Which operators carry a lower bound: 6 electrons in 5 orbitals of TiCl₄ with its Ti–Cl2, Ti–Cl3, Ti–Cl4 and Ti–Cl5 bonds stretched to 2.60 Å

TiCl₄, tetrahedral at the metal, with its Ti–Cl2, Ti–Cl3, Ti–Cl4 and Ti–Cl5 bonds stretched from 2.25 to 2.60 Å. We keep 6 electrons in 5 atom-centred combinations of RHF/def2-SVP orbitals, and freeze the other 84. They are 1 = sd(Ti→Cl2), 2 = sp(Cl2→Ti), 3 = p(Cl2), 4 = p′(Cl2), 5 = dz²(Ti).

Let a_p and b_p remove an up and a down electron from orbital p, and E_pq = a_p†a_q + b_p†b_q. Then H = Σ h_pq E_pq + ½ Σ (pq|rs) (E_pq E_rs − δ_qr E_ps) is defined by these rounded integrals, with h_pq = h_qp and (pq|rs) = (qp|rs) = (rs|pq). Any others are set to zero. That can drop small repulsion integrals, apart from their mean field, which we add to h. With that and the rounding, this H is only a model of the active space. Energies are in millihartree.
h11 = −1559, h22 = −2830, h33 = −2677, h44 = −2686, h55 = −1499, h12 = −194, h34 = −1, h35 = −10, h45 = −36
(11|11) = 501, (11|22) = 259, (11|33) = 218, (11|44) = 215, (11|55) = 513, (22|22) = 555, (22|33) = 462, (22|44) = 464, (22|55) = 236, (33|33) = 507, (33|44) = 455, (33|55) = 204, (44|44) = 514, (44|55) = 201, (55|55) = 610
(12|12) = 11, (13|13) = 3, (14|14) = 2, (15|15) = 18, (23|23) = 37, (24|24) = 36, (34|34) = 28
(11|12) = 2, (11|35) = −2, (11|45) = −5, (22|12) = 26, (22|35) = 2, (22|45) = 5, (33|12) = 13, (33|45) = 2, (44|12) = 13, (44|34) = 2, (44|45) = 3, (55|12) = −3, (55|15) = 3, (55|35) = −3, (55|45) = −9
(12|45) = 2, (13|23) = 3, (14|24) = 3, (15|24) = 3, (24|25) = 3

E₀ is the lowest energy of this finite-basis H for 6 electrons with total spin 0. ⟨H⟩ is linear in the moments γ_pq = ⟨E_pq⟩ and Γ(pq|rs) = ⟨E_pq E_rs⟩ − δ_qr γ_ps, the spin-free one- and two-electron reduced density matrices (RDMs). As H is real, we can take the state to be real, with γ_pq = γ_qp and Γ(pq|rs) = Γ(rs|pq) = Γ(qp|sr). Minimizing ⟨H⟩ over all values of the moments that meet a chosen set of necessary conditions is a semidefinite program, and gives a lower bound (the variational 2-RDM method, or bootstrap).

Our operators are the excitations E_pq, the triplet excitations M_pq = √6 b_p†a_q, the singlet pairs S_pq = b_q a_p + b_p a_q, the triplet pairs T_pq = √6 a_q a_p, the hole pairs S† and T†, and c_p = √2 a_p and c†. The square roots only clear fractions. Averaging a state over all directions of its spin leaves γ and Γ unchanged, so we always do so, for trial states too. Then γ and Γ determine the averages of our operators' products. Normal ordering gives
⟨E_pq†E_rs⟩ = δ_pr γ_qs + Γ(qp|rs)
⟨M_pq†M_rs⟩ = 3δ_pr γ_qs − Γ(qp|rs) − 2Γ(qs|rp)

The N-representability conditions that we impose are:
- Sum rules, two for the number of electrons and one for the total spin: R = Σ γ_pp − 6, R_pq = Σ_r Γ(pq|rr) − 5γ_pq and V_pq = Σ_r Γ(pr|rq) + γ_pq are zero.
- Box bounds: 0 ≤ γ_pp ≤ 2, 0 ≤ Γ(pp|qq) ≤ 4, and any other γ is within ±1 and Γ within ±2.
- ⟨A†A⟩ ≥ 0 for each single operator A above.
- The square O†O has ⟨O†O⟩ ≥ 0 for every real combination O of the operators in a chosen basis, so that their moment matrix ⟨A†B⟩ is positive semidefinite. It has a block for each type of operator, and the constant 1 counts as type E. Complete blocks give the P (S, T), Q (S†, T†) and G (E, M) conditions.

This H is small enough to diagonalize, so we do that first. To make a trial state, we take the main kets of the exact lowest state, and optimize and round their amplitudes. This trial state, which we don't normalize, gives an upper bound. In its kets, pq creates the singlet pair a_p†b_q† + a_q†b_p†, and pp creates a_p†b_p†.
ψ = 200|22 33 44⟩ + 133|12 33 44⟩ + 59|22 33 45⟩ + 45|11 33 44⟩ + 18|22 35 44⟩ + 17|12 33 45⟩ + 5|12 35 44⟩ + 5|22 33 55⟩ + 3|11 33 45⟩
Its energy is U ≈ −9660.879. The orbitals hold 0.47, 1.53, 1.99, 1.91 and 0.10 electrons. By the gap we mean U minus the lower bound, and by a gain or loss a rise or fall of the lower bound. We also use E₀ to judge our progress and decide when to stop.

We start with all 111 operators in the basis. The bound is then −9661.129, and the gap is 0.250. Adding the T1 and T2 conditions as well, ⟨O†O + OO†⟩ ≥ 0 for every cubic O, would leave 0.230. The question is which of our operators the bound needs, if we let the gap grow to a limit of about 3.8. Choices are made before rounding, and ties or very near ties are broken arbitrarily. Gains, losses and computed bounds follow from the rounded gaps, so a very small gain or loss shows as zero. Moments, matrix entries, weights and other diagnostics are each rounded from unrounded values, so they can disagree in the last digits, or show as zero when small. Numbers are computed in floating point unless they are called proved. Proved bounds are rounded outwards, and the windows between them come from the printed numbers. By the minimizer we mean the optimal moments, taken near their analytic centre if they aren't unique.

Leaving aside the smallest blocks:
block | operators | gap without it | gap with no other block
E | 26 | 22.57 | 31.3
M | 25 | 0.251 | 33.1
S | 15 | 0.255 | 328
S† | 15 | 0.725 | 198.8
T | 10 | 0.250 | 735
T† | 10 | 0.251 | 702

The dual solution is a certificate: it writes ⟨H⟩ as the bound plus nonnegative terms, such as weighted squares. A term's slack is its value in ψ, so the slacks add up to the gap and show where the bound, or ψ, falls short. In a tight certificate, an operator's square can therefore have a large weight only if the operator nearly annihilates ψ. A certificate's split into squares isn't unique, so squares that we quote in different places can come from different splits.

These are some of the certificate's main squares:
weight | operator | slack
86 | E21 − 0.66 E22 + 0.65 E55 + 0.63 E11 + … | 0.053
82 | M21 + 0.28 M11 − 0.2 M22 + 0.16 M44 + … | 0.011
81 | M25 + 0.2 M15 − 0.07 M24 + … | 0.018
80 | E25 + 0.23 E15 − 0.07 E24 + 0.04 E42 + … | 0.008
58 | M41 − 0.25 M42 − 0.1 M31 + 0.05 M51 + … | 0.015
42 | E45 + 0.48 E55 + 0.26 E11 − 0.21 E22 + … | 0.011
The operator E21 − 0.5 E22 takes an electron from the antibonding combination of sd(Ti→Cl2) and sp(Cl2→Ti), φ1 − 0.5φ2 (where φ_p is orbital p), which holds only 0.04 electrons. So its square averages to only 0.079 in ψ, against 0.90 for E21 alone.
To see why M21 and M11 go together, note that M21|11 33 44⟩ = −M11|12 33 44⟩. These kets have amplitudes 45 and 133 in ψ, so they cancel in M21 + 0.34 M11. Its square averages to 0.0015 in ψ, against 0.14 for M21 alone.
Note that M25|12 33 45⟩ = M24|12 33 44⟩. These kets have amplitudes 17 and 133 in ψ, so they cancel in M25 − 0.13 M24. Its square averages to 0.0027 in ψ, against 0.022 for M25 alone.

Losses from leaving out sum rules instead: the R_pp → 0.000; the other R_pq → 0.000; the spin rules → 0.000; all but R → 0.004.

We first remove the whole of blocks S, T, T†, c and c†, which leaves a gap of 0.256. We then try removing each operator in turn, and drop E13, E33, E34, E43, E44, E51, M13, M33, M43, M53, S13†, S14†, S15†, S23†, S24†, S25†, S34†, S35†, S45† and S55†, which add little. That leaves a gap of 0.272. From here we remove one operator at a time. Removing an operator is like adding an infinite ε to its diagonal entry in the moment matrix. As ε grows, the bound falls at the rate Z, the operator's diagonal entry in the certificate's Gram matrix. But Z shrinks as other operators take over, at first over the range r = −Z/(dZ/dε). So Zr is a rough guide to the loss. It is usually too low, and far too low if the others can't take over fully. One extra solve gives Z and r for every operator, from the interior-point solver's Hessian on the central path at a barrier weight of gap/200. The first time, we try every removal by solving again. After that we try the four with the least Zr, five at random, and those that lost least when last tried. We take the one that loses least, and the tables show it with a random sample of the others that we tried.

Next we remove E52, which leaves a gap of 0.278.

With 45 operators left, the gap is 0.278. We try 9 removals, and show 6.
operator | Z | r | Zr | loss
E14 | 0.079 | 0.090 | 0.007 | 0.011
E23 | 0.052 | 0.10 | 0.005 | 0.013
E32 | 5.9 | 0.0046 | 0.027 | 0.089
E35 | 27 | 0.016 | 0.43 | 0.171
M11 | 5.5 | 0.0046 | 0.025 | 0.175
M54 | 0.0050 | 1.1 | 0.006 | 0.019
We remove E14, which moves an electron from p′(Cl2) to sd(Ti→Cl2).
The new minimizer has Γ(25|52) = −0.0988 (−0.0960 in ψ; coefficient 0 in ⟨H⟩) and γ45 = 0.394 (0.388 in ψ; coefficient −72 in ⟨H⟩, counting every term with this moment). For A = E25, B = E24, C = E14 and D = E23,
⟨A†A⟩ = γ55 + Γ(25|52) = 0.00848
⟨A†B⟩ = γ45 + Γ(24|52) = 0.05835, ⟨B†B⟩ = γ44 + Γ(24|42) = 0.4630
⟨A†C⟩ = Γ(14|52) = −0.0916, ⟨B†C⟩ = Γ(14|42) = −0.7810, ⟨C†C⟩ = γ44 + Γ(14|41) = 1.440
⟨A†D⟩ = γ35 + Γ(23|52) = 0.0219, ⟨B†D⟩ = γ34 + Γ(23|42) = −0.0028, ⟨C†D⟩ = Γ(14|32) = 0.008, ⟨D†D⟩ = γ33 + Γ(23|32) = 0.469
So O = A − 0.22B − 0.05C − 0.05D has ⟨O†O⟩ = −0.00025, against 0.00035 in ψ.

Next we remove E24, which leaves a gap of 0.295.

With 43 operators left, the gap is 0.295. We try 9 removals, and show 6.
operator | Z | r | Zr | loss
E23 | 0.024 | 0.30 | 0.007 | 0.012
M14 | 0.086 | 0.32 | 0.028 | 0.049
M15 | 12 | 0.010 | 0.12 | 36.1
M34 | 1.9 | 0.0064 | 0.012 | 7.94
M45 | 98 | 0.078 | 7.6 | 1.541
S11† | 0.060 | 0.24 | 0.014 | 5.98
We remove E23, which moves an electron from p(Cl2) to sp(Cl2→Ti).
The new minimizer has this moment matrix. For A = E31, B = E32 and C = E23,
⟨A†A⟩ = γ11 + Γ(13|31) = 0.00080
⟨A†B⟩ = γ12 + Γ(13|32) = 0.00268, ⟨B†B⟩ = γ22 + Γ(23|32) = 0.0090
⟨A†C⟩ = Γ(13|23) = 0.0080, ⟨B†C⟩ = Γ(23|23) = −0.003, ⟨C†C⟩ = γ33 + Γ(23|32) = 0.47
So O = A − 0.3B − 0.02C has ⟨O†O⟩ = −0.00017, against 0.00024 in ψ.

With 42 operators left, the gap is 0.307. We try 13 removals, and show 6.
operator | Z | r | Zr | loss
M14 | 0.090 | 0.32 | 0.029 | 0.053
M34 | 2.0 | 0.0062 | 0.012 | 7.95
M41 | 85 | 0.028 | 2.4 | 1.872
M44 | 0.49 | 0.031 | 0.015 | 7.89
M54 | 0.0053 | 1.2 | 0.006 | 0.022
S22† | 6.8 | 0.015 | 0.10 | 2.074
We remove M54, which moves an electron from p′(Cl2) to dz²(Ti) and flips its spin.
The new minimizer has γ45 = 0.395 (0.388 in ψ; coefficient −72 in ⟨H⟩) and Γ(44|55) = 0.118 (0.112 in ψ). For A = M45, B = M44 and C = M54,
⟨A†A⟩ = 3γ55 − 2Γ(44|55) − Γ(45|54) = 0.0022
⟨A†B⟩ = 3γ45 − 3Γ(44|45) = 0.0236, ⟨B†B⟩ = 3γ44 − 3Γ(44|44) = 0.291
⟨A†C⟩ = −3Γ(45|45) = −0.050, ⟨B†C⟩ = −3Γ(44|45) = −1.162, ⟨C†C⟩ = 3γ44 − 2Γ(44|55) − Γ(45|54) = 5.38
So O = A − 0.3B − 0.06C has ⟨O†O⟩ = −0.0022, against 0.0015 in ψ.

With 41 operators left, the gap is 0.329. We try 12 removals, and show 5.
operator | Z | r | Zr | loss
E22 | 8.5 | 0.0030 | 0.026 | 0.044
E45 | 27 | 0.039 | 1.1 | 1.940
E54 | 0.15 | 0.91 | 0.14 | 0.261
M55 | 0.48 | 0.044 | 0.021 | 0.100
S11† | 0.062 | 0.26 | 0.016 | 5.98
We remove E22, which counts the electrons in sp(Cl2→Ti). That makes the constant matter more: its loss rises from 0.276 to 28.35.
The new minimizer has γ35 = 0.131 (0.114 in ψ; coefficient −20 in ⟨H⟩). For A = E35, B = E11, C = E22 and D = 1,
⟨A†A⟩ = γ55 + Γ(35|53) = 0.0205
⟨A†B⟩ = Γ(11|35) = 0.0402, ⟨B†B⟩ = γ11 + Γ(11|11) = 0.5175
⟨A†C⟩ = Γ(22|35) = 0.2163, ⟨B†C⟩ = Γ(11|22) = 0.4242, ⟨C†C⟩ = γ22 + Γ(22|22) = 2.6381
⟨A†D⟩ = γ35 = 0.1312, ⟨B†D⟩ = γ11 = 0.4703, ⟨C†D⟩ = γ22 = 1.5300, ⟨D†D⟩ = 1
So O = A + 0.6B + 0.55C − 1.26D has ⟨O†O⟩ = −0.0037, against 0.0032 in ψ.

With 40 operators left, the gap is 0.373. We try 10 removals, and show 5.
operator | Z | r | Zr | loss
M14 | 0.077 | 0.44 | 0.034 | 0.066
M22 | 3.5 | 0.0092 | 0.032 | 8.61
M23 | 0.21 | 0.58 | 0.12 | 0.461
M34 | 2.0 | 0.015 | 0.030 | 8.02
M55 | 0.17 | 0.051 | 0.009 | 0.079
We remove M14, which moves an electron from p′(Cl2) to sd(Ti→Cl2) and flips its spin.
The new minimizer has Γ(22|55) = 0.202 (0.192 in ψ) and γ45 = 0.396 (0.388 in ψ; coefficient −72 in ⟨H⟩). For A = M25, B = M24, C = M14 and D = M23,
⟨A†A⟩ = 3γ55 − 2Γ(22|55) − Γ(25|52) = 0.02387
⟨A†B⟩ = 3γ45 − 2Γ(22|45) − Γ(24|52) = 0.1706, ⟨B†B⟩ = 3γ44 − 2Γ(22|44) − Γ(24|42) = 1.392
⟨A†C⟩ = −2Γ(12|54) − Γ(14|52) = −0.2616, ⟨B†C⟩ = −2Γ(12|44) − Γ(14|42) = −2.339, ⟨C†C⟩ = 3γ44 − 2Γ(11|44) − Γ(14|41) = 4.32
⟨A†D⟩ = 3γ35 − 2Γ(22|35) − Γ(23|52) = 0.060, ⟨B†D⟩ = 3γ34 − 2Γ(22|34) − Γ(23|42) = −0.010, ⟨C†D⟩ = −2Γ(12|34) − Γ(14|32) = 0.02, ⟨D†D⟩ = 3γ33 − 2Γ(22|33) − Γ(23|32) = 1.41
So O = A − 0.23B − 0.06C − 0.04D has ⟨O†O⟩ = −0.0012, against 0.00053 in ψ.

With 39 operators left, the gap is 0.439. We try 12 removals, and show 7.
operator | Z | r | Zr | loss
E31 | 45 | 0.013 | 0.59 | 0.111
E32 | 4.9 | 0.0078 | 0.038 | 0.101
M11 | 8.8 | 0.022 | 0.19 | 1.155
M32 | 5.7 | 0.014 | 0.080 | 0.523
M34 | 1.7 | 0.013 | 0.022 | 7.96
M55 | 0.51 | 0.10 | 0.051 | 0.178
S11† | 0.070 | 0.40 | 0.028 | 9.95
We remove E32, which moves an electron from sp(Cl2→Ti) to p(Cl2).
The new minimizer has Γ(13|32) = −0.797 (−0.806 in ψ; coefficient 6 in ⟨H⟩) and γ11 = 0.4692 (0.4718 in ψ). For A = E31 and B = E32,
⟨A†A⟩ = γ11 + Γ(13|31) = 0
⟨A†B⟩ = γ12 + Γ(13|32) = 0.0073, ⟨B†B⟩ = γ22 + Γ(23|32) = 0.013
So O = A − 0.4B has ⟨O†O⟩ = −0.0038, against 0.00020 in ψ.

With 38 operators left, the gap is 0.540. We try 12 removals, and show 6.
operator | Z | r | Zr | loss
E31 | 26 | 0.00024 | 0.006 | 0.063
E55 | 75 | 0.066 | 5.0 | 18.54
M24 | 1.3 | 0.17 | 0.22 | 0.896
M34 | 1.8 | 0.013 | 0.023 | 7.98
M41 | 68 | 0.15 | 10 | 2.78
S33† | 12 | 0.011 | 0.13 | 64.4
We remove E31, which moves an electron from sd(Ti→Cl2) to p(Cl2). That makes M11 matter more: its loss rises from 1.076 to 1.980.
The new minimizer has Γ(13|25) = −0.022 (0.000 in ψ; coefficient 0 in ⟨H⟩), γ11 = 0.470, γ55 = 0.112, Γ(13|31) = −0.470 and Γ(25|52) = −0.102. For O = E31 + 0.8 E25,
⟨O†O⟩ = [γ11 + Γ(13|31)] + 0.64[γ55 + Γ(25|52)] + 1.6Γ(13|25) = 0.000 + 0.006 − 0.035 = −0.029, against 0.0054 in ψ.

With 37 operators left, the gap is 0.603. We try 11 removals, and show 6.
operator | Z | r | Zr | loss
1 | 157 | 0.68 | 107 | 29.17
E25 | 69 | 0.077 | 5.3 | 1.752
E35 | 21 | 0.010 | 0.21 | 0.158
E53 | 0.037 | 2.4 | 0.089 | 0.155
M34 | 1.8 | 0.014 | 0.025 | 7.96
M45 | 98 | 0.10 | 10 | 8.22
We remove E53, which moves an electron from p(Cl2) to dz²(Ti).

With 36 operators left, the gap is 0.758. We try 13 removals, and show 5.
operator | Z | r | Zr | loss
E35 | 26 | 0.022 | 0.57 | 0.145
M11 | 6.8 | 0.042 | 0.29 | 2.67
M31 | 58 | 0.078 | 4.5 | 1.657
M32 | 6.7 | 0.014 | 0.094 | 0.727
M51 | 4.0 | 0.11 | 0.44 | 36.3
We remove E35, which moves an electron from dz²(Ti) to p(Cl2).
The new minimizer has Γ(12|35) = 0.16 (0.12 in ψ; coefficient 0 in ⟨H⟩) and Γ(11|35) = 0.08 (0.03 in ψ; coefficient −4 in ⟨H⟩). For A = E35, B = E45, C = E21 and D = E11,
⟨A†A⟩ = γ55 + Γ(35|53) = 0.028
⟨A†B⟩ = Γ(35|54) = 0.051, ⟨B†B⟩ = γ55 + Γ(45|54) = 0.192
⟨A†C⟩ = Γ(12|35) = 0.158, ⟨B†C⟩ = Γ(12|45) = 0.401, ⟨C†C⟩ = γ11 + Γ(12|21) = 0.88
⟨A†D⟩ = Γ(11|35) = 0.076, ⟨B†D⟩ = Γ(11|45) = 0.12, ⟨C†D⟩ = Γ(11|12) = 0.14, ⟨D†D⟩ = γ11 + Γ(11|11) = 0.52
So O = A + 0.8B − 0.5C − 0.2D has ⟨O†O⟩ = −0.046, against 0.011 in ψ.

With 35 operators left, the gap is 0.903. We try 11 removals, and show 7.
operator | Z | r | Zr | loss
1 | 154 | 0.70 | 108 | 29.8
E21 | 77 | 0.58 | 45 | 15.65
E41 | 46 | 0.059 | 2.7 | 0.823
E42 | 2.8 | 0.078 | 0.22 | 0.440
E54 | 0.090 | 1.2 | 0.11 | 0.208
E55 | 69 | 0.089 | 6.1 | 20.46
M34 | 0.92 | 0.094 | 0.086 | 7.99
We remove E54, which moves an electron from p′(Cl2) to dz²(Ti).
The new minimizer has Γ(45|54) = 0.070 (0.086 in ψ; coefficient 0 in ⟨H⟩) and Γ(11|45) = 0.135 (0.111 in ψ; coefficient −10 in ⟨H⟩). For A = E45, B = E21, C = E11 and D = E54,
⟨A†A⟩ = γ55 + Γ(45|54) = 0.1862
⟨A†B⟩ = Γ(12|45) = 0.3883, ⟨B†B⟩ = γ11 + Γ(12|21) = 0.878
⟨A†C⟩ = Γ(11|45) = 0.1349, ⟨B†C⟩ = Γ(11|12) = 0.137, ⟨C†C⟩ = γ11 + Γ(11|11) = 0.520
⟨A†D⟩ = Γ(45|45) = 0, ⟨B†D⟩ = Γ(12|54) = 0.208, ⟨C†D⟩ = Γ(11|45) = 0.13, ⟨D†D⟩ = γ44 + Γ(45|54) = 1.97
So O = A − 0.43B − 0.16C + 0.06D has ⟨O†O⟩ = −0.0025, against 0.0041 in ψ.

With 34 operators left, the gap is 1.111. We try 13 removals, and show 6.
operator | Z | r | Zr | loss
E41 | 47 | 0.073 | 3.4 | 0.812
E42 | 2.5 | 0.085 | 0.21 | 0.448
M12 | 1.0 | 1.2 | 1.2 | 1.785
M31 | 48 | 0.087 | 4.2 | 9.40
M32 | 23 | 0.23 | 5.3 | 11.61
M42 | 3.4 | 0.047 | 0.16 | 0.569
We remove E42, which moves an electron from sp(Cl2→Ti) to p′(Cl2).
The new minimizer has Γ(14|42) = −0.754 (−0.784 in ψ; coefficient 6 in ⟨H⟩), γ11 = 0.465 (0.472 in ψ), γ12 = 0.794, γ22 = 1.53, Γ(14|41) = −0.465 and Γ(24|42) = −1.42. For O = E41 − 0.3 E42,
⟨O†O⟩ = [γ11 + Γ(14|41)] + 0.09[γ22 + Γ(24|42)] − 0.6[γ12 + Γ(14|42)] = 0.0000 + 0.0099 − 0.0240 = −0.0141, against 0.0002 in ψ.

With 33 operators left, the gap is 1.559. We try 12 removals, and show 8.
operator | Z | r | Zr | loss
E12 | 6.6 | 0.23 | 1.5 | 2.31
E41 | 26 | 0.00077 | 0.020 | 0.443
M15 | 7.5 | 0.16 | 1.2 | 37.2
M22 | 3.3 | 0.032 | 0.11 | 9.45
M34 | 1.4 | 0.11 | 0.15 | 8.33
M55 | 0.54 | 0.11 | 0.059 | 13.43
S11† | 0.10 | 0.34 | 0.034 | 9.94
S12† | 1.4 | 0.15 | 0.21 | 0.878
We remove E41, which moves an electron from sd(Ti→Cl2) to p′(Cl2).

With 32 operators left, the gap is 2.002. We try 12 removals, and show 7.
operator | Z | r | Zr | loss
E45 | 30 | 0.44 | 13 | 2.07
M12 | 1.2 | 1.1 | 1.3 | 2.30
M24 | 1.3 | 0.41 | 0.53 | 1.49
M45 | 102 | 0.17 | 17 | 12.05
M51 | 3.2 | 0.25 | 0.80 | 43.7
M55 | 0.73 | 0.14 | 0.10 | 13.73
S12† | 1.7 | 0.19 | 0.32 | 1.23
We remove S12†, which puts a singlet pair into sd(Ti→Cl2) and sp(Cl2→Ti).

Every removal that we try now would take the gap past our limit, so we stop. A check of all the removals shows that the cheapest, of E45, would raise it to 5.20. We end with these 31 operators, for which the bound is −9664.11 and the gap is 3.23:
Block E: 1, E11, E12, E15, E21, E25, E45, E55
Block M: all but M13, M14, M33, M43, M53 and M54
Block S†: S11†, S22†, S33†, S44†

Losses don't add. Two operators that can stand in for each other lose more together than the sum, and two that need each other lose less. We try a random 40 of the 320 pairs that share an orbital or a block. These are the three that lose most relative to the sum, the two that lose least, and three more at random:
A | B | without A | without B | without both
1 | E45 | 31.4 | 1.97 | 33.5
E11 | E45 | 19.10 | 1.97 | 22.82
E15 | E21 | 2.92 | 15.48 | 15.65
E21 | M12 | 15.48 | 3.78 | 95.7
M11 | M42 | 9.62 | 2.47 | 20.71
M22 | M45 | 9.43 | 11.97 | 20.40
M22 | M52 | 9.43 | 13.61 | 19.56
M42 | S44† | 2.47 | 64.1 | 133.9

The sum-of-squares certificate for the conditions that we chose, rounded to rational numbers and verified in exact arithmetic, proves E₀ ≥ −9664.11. These are some of its main squares:
weight | operator | slack
171 | E11 + 0.65 E21 + 0.57 E55 − 0.92 + … | 0.16
116 | M25 + 0.2 M15 − 0.05 M24 − 0.03 M23 + … | 0.21
71 | M21 + 0.37 M11 − 0.16 M22 − 0.13 M12 + … | 0.04
67 | E25 + 0.34 E15 + … | 0.04
53 | M41 + 0.18 M51 − 0.13 M42 − 0.06 M52 + … | 0.07
30 | E45 − 0.32 E21 + 0.31 E55 − 0.23 + … | 0.14
Since M25 takes an electron from the nearly empty dz²(Ti), it nearly annihilates ψ, and its square averages to only 0.022 there.

With the trial state, we have proved −9664.11 ≤ E₀ ≤ −9660.87, a window of 3.24. Our earlier diagonalization gave E₀ ≈ −9661.11, so the lower bound is off by 3.00 and the upper by 0.24.